How many s, p, d and f electrons does Pd⁶⁺ have?

Pd⁶⁺ (zirconium-like palladium) has 40 electrons and a fixed nucleus, with H = Σᵢ(−½∇ᵢ² − 46/rᵢ) + W (continuum, nonrelativistic, atomic units), where W sums 1/rᵢⱼ over 780 pairs. Let n count the electrons with orbital angular momentum l. Bound ⟨n⟩ in an exact ground state, of energy E.

Bounds are rounded outwards (lower ones down, upper ones up). The gap and percentages come from the printed numbers.

The Hartree–Fock determinant [Kr] 4d⁴ ⁵D gives E ≤ −4928. So for any number t, a lower bound L on H + tn gives, in the ground state, t⟨n⟩ ≥ L − E ≥ L + 4928. Smearing the 40 electrons to Gaussians of width s lowers their repulsion, and their difference from a screening charge (charges q shaped like exp(−r²/a²)) has a positive Coulomb energy. Dropping that square gives Onsager's inequality W ≥ Σᵢu(rᵢ) − D, with u(r) = maxₛ[Σq erf(r/√(a² + s²))/r − 1/(√(2π)s)] and D = ΣΣqq′/√(π(a² + a′²)). That leaves independent electrons, whose lowest levels we add up. At t = 0, (q, a) = (1.8, 0.033), (6.2, 0.098), (17.1, 0.28), (14.8, 0.84) gives D ≤ 1845.25 (the unrounded sum of self-energies near 39.2, 156, 417, 104 and cross terms near 122, 123, 35.8, 403, 122, 323). At a few radii, with one term for each Gaussian and the smeared electron's self-energy last, adding the terms as rounded:

r | best s | u(r) | screened charge 46 − ru
0.02 | 0.023 | 47 + 69 + 69 + 20 − 17 = 188 | 42.2
0.05 | 0.032 | 31.5 + 62.9 + 67.8 + 19.8 − 12.5 = 169.5 | 37.5
0.1 | 0.048 | 17.7 + 49.9 + 65.2 + 19.8 − 8.3 = 144.3 | 31.6
0.2 | 0.079 | 9.0 + 30.2 + 57.2 + 19.4 − 5.0 = 110.8 | 23.8
0.5 | 0.17 | 3.60 + 12.40 + 33.14 + 17.48 − 2.35 = 64.27 | 13.9
1 | 0.36 | 1.80 + 6.20 + 17.07 + 13.00 − 1.11 = 36.96 | 9.0
2 | 0.81 | 0.90 + 3.10 + 8.54 + 7.29 − 0.49 = 19.34 | 7.3

Lower bounds on the filled levels of −½∇² − 46/r + u are 1s² −878.96, 2s² −131.56, 2p⁶ −123.43, 3s² −27.83, 3p⁶ −24.42, 3d¹⁰ −17.92, 4s² −7.24, 4p⁶ −6.09, 4d⁴ −4.12, so E ≥ −3210.50 − 1845.25 ≥ −5056. That gap, 128 or 2.6% of the upper bound's size, gets divided by t, so t can't be small, while a large t distorts the atom.

The term tn shifts every level of one l by t, so t > 0 bounds the count from below and t < 0 from above. Each time the screening is refitted and the levels are refilled. An l that the determinant leaves empty is only lowered. The table has the best t of a round series, and, if that gives information, a smaller and a larger one.

l | t | L | count
s | 70 | −4721 | ≥ 2.9
s | 150 | −4436 | ≥ 3.2
s | 300 | −4136 | ≥ 2.6
s | −15 | −5267 | ≤ 22.6
s | −30 | −5546 | ≤ 20.6
s | −70 | −6677 | ≤ 25.0
p | 15 | −4864 | ≥ 4.2
p | 30 | −4717 | ≥ 7.0
p | 70 | −4477 | ≥ 6.4
p | −15 | −5397 | ≤ 31.3
p | −30 | −5799 | ≤ 29.1
p | −70 | −7196 | ≤ 32.4
d | 10 | −4949 | ≥ −2.1 (no information)
d | 20 | −4857 | ≥ 3.5
d | 50 | −4843 | ≥ 1.7
d | −15 | −5363 | ≤ 29.0
d | −30 | −5713 | ≤ 26.2
d | −70 | −6904 | ≤ 28.3
f | −10 | −5132 | ≤ 20.4
f | −20 | −5256 | ≤ 16.4
f | −50 | −5967 | ≤ 20.8

With the p levels raised by 30, (q, a) = (1.9, 0.034), (7.1, 0.11), (11.9, 0.27), (18.7, 0.86) gives D ≤ 1647.55 and, per electron, the lower bounds 1s² −889.33, 2s² −139.68, 2p⁶ −101.88, 3s² −33.18, 3d¹⁰ −23.78, 4s² −9.11, 4d¹⁰ −5.71, 5s² −3.36, 4f⁴ −3.25, so H + tn ≥ −3068.50 − 1647.55 ≥ −4717. Compared with t = 0, the filling has 6 more in 4d, 4 more in 4f and 2 more in 5s, with 6 fewer in 3p and 6 fewer in 4p. Hence the p count is ≥ (−4717 + 4928)/30 ≥ 7.0.

With the d levels raised by 20, (q, a) = (1.9, 0.034), (6.4, 0.1), (14.4, 0.29), (16.8, 0.88) gives D ≤ 1666.12 and, per electron, the lower bounds 1s² −887.41, 2s² −139.27, 2p⁶ −131.35, 3s² −32.46, 3p⁶ −29.20, 4s² −8.92, 4p⁶ −7.70, 5s² −3.36, 3d¹⁰ −3.17, 4f² −3.09, so H + tn ≥ −3190.22 − 1666.12 ≥ −4857. Compared with t = 0, the filling has 2 more in 4f and 2 more in 5s, with 4 fewer in 4d. Hence the d count is ≥ (−4857 + 4928)/20 ≥ 3.5.

With the f levels lowered by 20, (q, a) = (1.8, 0.034), (6.7, 0.1), (17.1, 0.31), (14.1, 0.98) gives D ≤ 1713.55 and, per electron, the lower bounds 1s² −885.54, 2s² −137.04, 2p⁶ −129.07, 3s² −31.08, 3p⁶ −27.77, 4f¹⁴ −22.89, 3d⁸ −21.59, so H + tn ≥ −3541.54 − 1713.55 ≥ −5256. Compared with t = 0, the filling has 14 more in 4f, with 2 fewer in 3d, 2 fewer in 4s, 6 fewer in 4p and 4 fewer in 4d. Hence the f count is ≤ (−5256 + 4928)/(−20) ≤ 16.4.

Taking the best rows, and that each count lies between 0 and 40:

l | determinant | certified
s | 2 + 2 + 2 + 2 | 3.2 to 20.6
p | 6 + 6 + 6 | 7.0 to 29.1
d | 10 + 4 | 3.5 to 26.2
f | 0 | 0.0 to 16.4

The lower bounds account for 13.7 of the 40 electrons, or 34%. The table shows a positive mean count for s, p and d, and leaves that open for f.